Completing the square for H₇⁶⁺ as a centred trigonal antiprism

Nucleus 1 (charge 1) is at (0,0,0); nuclei 2–4 (charge 1) are at height z = 1.8, 0.9 from the z axis, at azimuths 0°, 120° and 240°; nuclei 5–7 (charge 1) are at height z = −1.8, 0.9 from the z axis, at azimuths 60°, 180° and 300°. They are held fixed. An electron in ℝ³, at distances r₁, …, r₇ from them, has H = −½Δ − 1/r₁ − … − 1/r₇ in atomic units. We bound its ground energy E from below by an inequality that holds point by point.

Bounds are rounded outwards (lower ones down, upper ones up). Gaps, and the percentages of them closed, come from the printed numbers.

For any real vector field F, ‖∇ψ + Fψ‖² ≥ 0 shows that E is at least the infimum of W = V + ½div F − ½|F|², V being H's potential. With unit vectors uᵢ pointing away from the nuclei, div uᵢ = 2/rᵢ. So F = u₁ + u₂ + u₃ + u₄ + u₅ + u₆ + u₇ cancels V exactly, but reaches |F| = 7 far away and proves only E ≥ −24.5.

The point group D₃d makes the sites within {2–7} equivalent. The distances are
site | to 1 | to 2 | to 3 | to 4 | to 5 | to 6 | to 7
1 | 0 | 2.01 | 2.01 | 2.01 | 2.01 | 2.01 | 2.01
2 | 2.01 | 0 | 1.56 | 1.56 | 3.71 | 4.02 | 3.71

Keep those cusps but let F = Σ fᵢuᵢ weaken with tᵢ = rᵢ/(rᵢ + 2). Then V + ½div F = Σ [(fᵢ − Zᵢ)/rᵢ + ½uᵢ·∇fᵢ], Zᵢ being the charges. Tuning the coefficients, and then searching among round ones nearby, gives
f₁ = 1 − 0.9t₁ + 0.2t₁² + 1.5t₁(t₂+t₃+t₄+t₅+t₆+t₇),
f₂ = 1 − 2.4t₂ − 3t₂² + t₂t₁ + 0.7t₂(t₃+t₄) − 0.4t₂(t₅+t₇) + 1.7t₂t₆,
and the others by symmetry. Far away every t is 1, so Σ fᵢ = 9.3 + 6×(−1.1) = 2.7 and W = −3.645. At some nearer points, in floating point, with W from the two rounded columns before it:
point | all tᵢ | all fᵢ | V + ½div F | ½F² | W
midway 2–3 | 0.48 0.28 0.28 0.40 0.64 0.65 0.65 | 2.72 0.53 0.53 0.13 −0.60 −0.81 −0.81 | −3.331 | 0.239 | −3.570
midway 1–2 | 0.33 0.33 0.43 0.43 0.58 0.60 0.58 | 2.21 0.36 0.02 0.02 −0.50 −0.70 −0.50 | −3.415 | 0.145 | −3.560
midway 2–5 | 0.28 0.48 0.52 0.55 0.48 0.55 0.52 | 2.07 −0.10 −0.29 −0.46 −0.10 −0.46 −0.29 | −2.912 | 0.794 | −3.706
2 beyond 2, seen from the centroid | 0.67 0.50 0.60 0.60 0.74 0.75 0.74 | 4.41 0.15 −0.26 −0.26 −0.71 −0.94 −0.71 | −1.424 | 1.613 | −3.037
At a nucleus W stays finite, but can depend on the direction of approach: −3.52 at 1 and −3.46 ± 0.18 at 2. The lowest value that a search finds is −3.723, at the distances 2.5, 4.4, 4.4, 4.4, 1.2, 1.2, 1.2 from the nuclei. Points prove nothing between them, so interval arithmetic covers space, up to symmetry, with about 60000 boxes, and proves W ≥ −3.73 in all of them and beyond. Hence E ≥ −3.73.

W is concave in the coefficients, so tuning them is a convex problem. The proved floors below come from unrounded coefficients, tuned with a penalty on their size and a margin far away to spare boxes; the last column is the optimum without those, on sample points and uncertified. If ten million boxes give no proof, the penalty is raised, and the table counts only the last try. Gaps are measured from the top of −3.5923 ≤ E ≤ −3.5900, which 18 Sturmian shells give in 1.3 s.
terms in fᵢ | coefficients | E ≥ | gap/(−E) | boxes | time | optimum
tᵢ | 2 | −5 | 39% | 2000 | 0.5 s | −4.97
up to tᵢ² | 4 | −4.77 | 33% | 20000 | 0.4 s | −4.74
up to tᵢ⁴ | 8 | −3.93 | 9.5% | 60000 | 0.5 s | −3.91
up to tᵢ², tᵢtⱼ | 9 | −3.71 | 3.3% | 80000 | 1.2 s | −3.70
up to tᵢ³, tᵢtⱼ | 11 | −3.679 | 2.5% | 700000 | 4.3 s | −3.677
up to tᵢ⁴, tᵢtⱼ, tᵢ²tⱼ, tᵢtⱼ² | 23 | −3.628 | 1.1% | 5000000 | 24 s | −3.615

From the optimum −4.74, two more powers of tᵢ close 72% of the gap, and the products tᵢtⱼ instead close 90%. In the second row, 80% of the optimum's Lagrange multipliers sit within 0.1 of {2–7}, where W swings over −3.41 ± 1.32 with the direction. With the products that swing is ± 0.27. Leaving out one product and its symmetric partners widens the fourth row's optimal gap by under a fifth for t₁t₂ (2.01 apart), t₂t₃ (1.56 apart), t₂t₅ (3.71 apart) or t₂t₆ (4.02 apart).